A particle in a convex octagon

The vertices are A(5, 0), B(6, 0), C(10, 1), D(9, 7), E(5, 7), F(1, 4), G(0, 3) and H(0, 1). Bound the lowest eigenvalue λ of the continuum −∇² with hard walls.

Bounds are rounded outwards (lower ones down, upper ones up), and mean energies are rounded up. Gaps and errors come from the printed bounds.

Each side has a linear function d that vanishes on it, and a point's distance from it is d/|∇d|.

side | function | length | value at (6, 3) | length/distance
AB | d₁ = y | 1 | 3 | 1/3
BC | d₂ = 4y + 6 − x | √17 | 12 | 17/12
CD | d₃ = 61 − 6x − y | √37 | 22 | 37/22
DE | d₄ = 7 − y | 4 | 4 | 1
EF | d₅ = 3x + 13 − 4y | 5 | 19 | 25/19
FG | d₆ = x + 3 − y | √2 | 6 | 1/3
GH | d₇ = x | 2 | 6 | 1/3
HA | d₈ = x + 5y − 5 | √26 | 16 | 13/8

The area is S = 53, the perimeter P = 28.719, and the last column adds up to Q = 8.0393. As 27d₂ + 8d₃ + 25d₅ = 975, the inradius is R ≤ 975/(27√17 + 8√37 + 125) ≤ 3.422. With j = 2.4048255… the first zero of J₀, the classical inequalities for convex regions give:

name | inequality | bound
Hersch | λ ≥ (π/2R)² | 0.2107
Makai | λ ≥ (πP/4S)² | 0.1811
Faber–Krahn | λ ≥ πj²/S | 0.3428
Pólya–Szegő | λ ≤ j²Q/2S | 0.4387
Pólya | λ ≤ (πP/2S)² | 0.7245

Next, |∇ψ|² = (∂yψ)² + (∂xψ)². The longest chords in these directions are 7×(0, 1) (between E and A) and 10×(1, 0) (between H and C). On a chord t×v, the squared derivative along v costs at least π²/t², so λ ≥ π²(1/49 + 1/100) ≥ 0.3001.

Barta's bound is the infimum of −∇²φ/φ for a positive φ. With φ = d₁^0.25 d₂^0.45 d₃^0.95 d₄^0.45 d₅^0.6 d₆^0.25 d₇^0.5 d₈^0.45 that ratio is

0.1875/d₁² + 4.2075/d₂² + 1.7575/d₃² + 0.2475/d₄² + 6/d₅² + 0.375/d₆² + 0.25/d₇² + 6.435/d₈² − 0.9/(d₁d₂) + 0.475/(d₁d₃) + 0.225/(d₁d₄) + 1.2/(d₁d₅) + 0.125/(d₁d₆) − 1.125/(d₁d₈) − 1.71/(d₂d₃) + 1.62/(d₂d₄) + 10.26/(d₂d₅) + 1.125/(d₂d₆) + 0.45/(d₂d₇) − 7.695/(d₂d₈) − 0.855/(d₃d₄) + 15.96/(d₃d₅) + 2.375/(d₃d₆) + 5.7/(d₃d₇) + 9.405/(d₃d₈) − 2.16/(d₄d₅) − 0.225/(d₄d₆) + 2.025/(d₄d₈) − 2.1/(d₅d₆) − 1.8/(d₅d₇) + 9.18/(d₅d₈) − 0.25/(d₆d₇) + 0.9/(d₆d₈) − 0.45/(d₇d₈).

Exact Bernstein coefficients on 25 triangles show it to be at least 0.283. At (5.6, 3.7), where d = (3.7, 15.2, 23.7, 3.3, 15, 4.9, 5.6, 19.1), it is 0.2836. This bound is below Faber–Krahn's.

Crouzeix–Raviart elements prove λ₂ ≥ 0.807, so Temple's bound is mean − variance/(0.807 − mean). The trial states are d₁d₂d₃d₄d₅d₆d₇d₈ times a polynomial. The mean energy and variance below belong to the polynomial that is best for Temple, and Rayleigh's upper bound has its own.

degree | terms | mean | variance | Temple | Rayleigh | gap/Rayleigh | time
0 | 1 | 0.5450 | 0.220 | no bound | 0.5450 | – | 6 ms
1 | 3 | 0.4780 | 0.15566 | 0.0048 | 0.4673 | 99% | 7 ms
2 | 6 | 0.4841 | 0.12984 | 0.0819 | 0.4324 | 81% | 8 ms
4 | 15 | 0.4864 | 0.10829 | 0.1486 | 0.4063 | 63% | 10 ms
6 | 28 | 0.4865 | 0.09392 | 0.1934 | 0.3967 | 51% | 20 ms
8 | 45 | 0.48294 | 0.081225 | 0.2322 | 0.3927 | 41% | 40 ms

Lehmann–Goerisch with 1111 quintic finite-element functions gives 0.3885960 ≤ λ ≤ 0.3885962. Measured from the latter, Temple's error at degree 8 is about 38 times Rayleigh's. At F, with 171.9°, ψ grows as r^1.05, but these polynomials as r².